Consistent marginals for the spin-½ XXZ bond-alternating chain with a field along z

Each cell n ∈ ℤ has spins aₙ and bₙ of length ½ (ħ = 1), and

H = Σₙ [aˣₙbˣₙ + aʸₙbʸₙ + 0.5 aᶻₙbᶻₙ + 0.25 (bˣₙaˣₙ₊₁ + bʸₙaʸₙ₊₁) + 0.125 bᶻₙaᶻₙ₊₁ − 0.5 (aᶻₙ + bᶻₙ)].

Bound the ground-state energy per cell, e, by requiring a cluster's density matrix to look translation invariant.

Gaps and percentages come from the printed, rounded numbers, unless stated otherwise.

On the consecutive sites a₁, b₁, a₂, b₂, a₃, b₃ (written a₁…b₃), sharing each term equally among its copies gives

K = (1/3) (aˣ₁bˣ₁ + aʸ₁bʸ₁ + aˣ₂bˣ₂ + aʸ₂bʸ₂ + aˣ₃bˣ₃ + aʸ₃bʸ₃) + (1/6) (aᶻ₁bᶻ₁ + aᶻ₂bᶻ₂ + aᶻ₃bᶻ₃) + (1/8) (bˣ₁aˣ₂ + bʸ₁aʸ₂ + bˣ₂aˣ₃ + bʸ₂aʸ₃) + (1/16) (bᶻ₁aᶻ₂ + bᶻ₂aᶻ₃) − (1/6) (aᶻ₁ + aᶻ₂ + aᶻ₃ + bᶻ₁ + bᶻ₂ + bᶻ₃),

whose translates add up to H. The lowest sectors of K begin at −0.63420 for total Sᶻ = 0 (20 states), −0.599 for 1 (15) and −0.500 for 2 (6). So e ≥ −0.63420 (bounds are verified and rounded outwards). Averaged over translations, the true state has the same reduced density matrix (marginal) on a₁…b₂ and a₂…b₃, and minimizing ⟨K⟩ under that condition raises the bound to −0.63154. To see what matters, each row below requires one more operator to have the same mean on all its copies in the cluster. Each was picked for its gain and simplicity, from up to 13 tried at that step.

operator | copies' means in the previous optimal density matrix | e ≥ | part of the full gain so far | lost if only this row is dropped (from unrounded values)
aˣₙbˣₙ + aʸₙbʸₙ | −0.495, −0.490, −0.495 | −0.63294 | 47% | 13%
aᶻₙ | 0.005, 0.0004, 0.004 | −0.63293 | 48% | 48%
bᶻₙ | 0.006, −0.001, 0.006 | −0.63268 | 57% | 48%
aᶻₙbˣₙaˣₙ₊₁ + aᶻₙbʸₙaʸₙ₊₁ | 0.004, −0.006 | −0.63190 | 86% | 40%
aᶻₙbᶻₙ | −0.247, −0.245, −0.247 | −0.63157 | 99% | 12%

The multipliers of these conditions add terms that cancel between translates. Rounded, they give the certificate

K′ = 0.051 (aˣ₁bˣ₁ + aʸ₁bʸ₁) + 0.938 (aˣ₂bˣ₂ + aʸ₂bʸ₂) + 0.011 (aˣ₃bˣ₃ + aʸ₃bʸ₃) + 0.002 aᶻ₁bᶻ₁ + 0.423 aᶻ₂bᶻ₂ + 0.075 aᶻ₃bᶻ₃ + 0.125 (bˣ₁aˣ₂ + bʸ₁aʸ₂) + 0.125 (bˣ₂aˣ₃ + bʸ₂aʸ₃) + 0.0625 bᶻ₁aᶻ₂ + 0.0625 bᶻ₂aᶻ₃ + 0.012 aᶻ₁ − 0.47 aᶻ₂ − 0.042 aᶻ₃ + 0.008 bᶻ₁ − 0.469 bᶻ₂ − 0.039 bᶻ₃ + 0.17 (aᶻ₁bˣ₁aˣ₂ + aᶻ₁bʸ₁aʸ₂) − 0.17 (aᶻ₂bˣ₂aˣ₃ + aᶻ₂bʸ₂aʸ₃).

The lowest sectors of K′ begin at −0.612 for total Sᶻ = −1, −0.63158 for 0 and −0.63166 for 1. So e ≥ −0.63166. The last row's −0.63157 uses the multipliers before rounding, and the full −0.63154 uses all the conditions, in separate certificates.

Matrix-product states of bond dimension χ give e ≤ −0.6279 (χ = 2), −0.630990 (χ = 4) and −0.630995 (χ = 8 to 32). The best product state found has −0.445833, so the correlation energy is about 0.185162. The table's three lower bounds impose no condition, equal means for the terms of H, and equal marginals. The gap from the third to −0.630995 is given relative to the correlation energy.

best cluster tried of each length | states | no condition | terms of H | marginals | gap | time
a₁b₁a₂ | 8 | −0.770 | −0.652 | −0.652 | 11% | 0.04 s
a₁…b₂ | 16 | −0.6375 | −0.6375 | −0.6375 | 3.5% | 0.04 s
a₁…a₃ | 32 | −0.722 | −0.6343 | −0.63154 | 0.29% | 0.08 s
a₁…b₃ | 64 | −0.63420 | −0.63265 | −0.63154 | 0.29% | 0.1 s
a₁…a₄ | 128 | −0.699 | −0.6324 | −0.631054 | 0.032% | 0.1 s
a₁…b₄ | 256 | −0.6332 | −0.63196 | −0.631054 | 0.032% | 0.3 s
a₁…a₅ | 512 | −0.685 | −0.63179 | −0.631003 | 0.0043% | 3 s

Hence −0.631003 ≤ e ≤ −0.630995. The lower bound comes from the marginals on a₁…a₅, by a separate certificate that is not printed. On a₁…a₅, operators outside H close 99% of the gap left at −0.63179.

uncertified mean (a selection) | optimum on 6 spins | on 9 | trial state
aˣₙbˣₙ + aʸₙbʸₙ | −0.495 | −0.496 | −0.496
aᶻₙbᶻₙ | −0.246 | −0.246 | −0.246
bˣₙaˣₙ₊₁ + bʸₙaʸₙ₊₁ | −0.051 | −0.044 | −0.044
bᶻₙaᶻₙ₊₁ | −0.011 | −0.010 | −0.010
aᶻₙ | 0.000 | 0.000 | 0.000
bᶻₙ | 0.000 | 0.000 | 0.000

The optimum has entropy under 0.01 bits on a₁…b₃ but 0.09 on a₁…b₂, a drop that no translation-invariant state can have. On a₁…a₅ the drop is 0.044 bits.

With coefficient g on O = aᶻₙ + bᶻₙ, equal marginals within a₁…b₄ and freshly optimized trial states with χ ≤ 16 give:

g | e ≥ | e ≤ | product state | gap | ⟨O⟩ at the optimum | in the trial state
−0.25 | −0.631054 | −0.630995 | −0.345833 | 0.021% | 0.000 | 0.000
−0.5 | −0.631054 | −0.630995 | −0.445833 | 0.032% | 0.000 | 0.000
−0.75 | −0.6705 | −0.6669 | −0.6125 | 6.6% | 0.431 | 0.407
−1 | −0.843751 | −0.843749 | −0.843750 | too little correlation energy | 1.000 | 1.000
−1.5 | −1.343751 | −1.343749 | −1.343750 | too little correlation energy | 1.000 | 1.000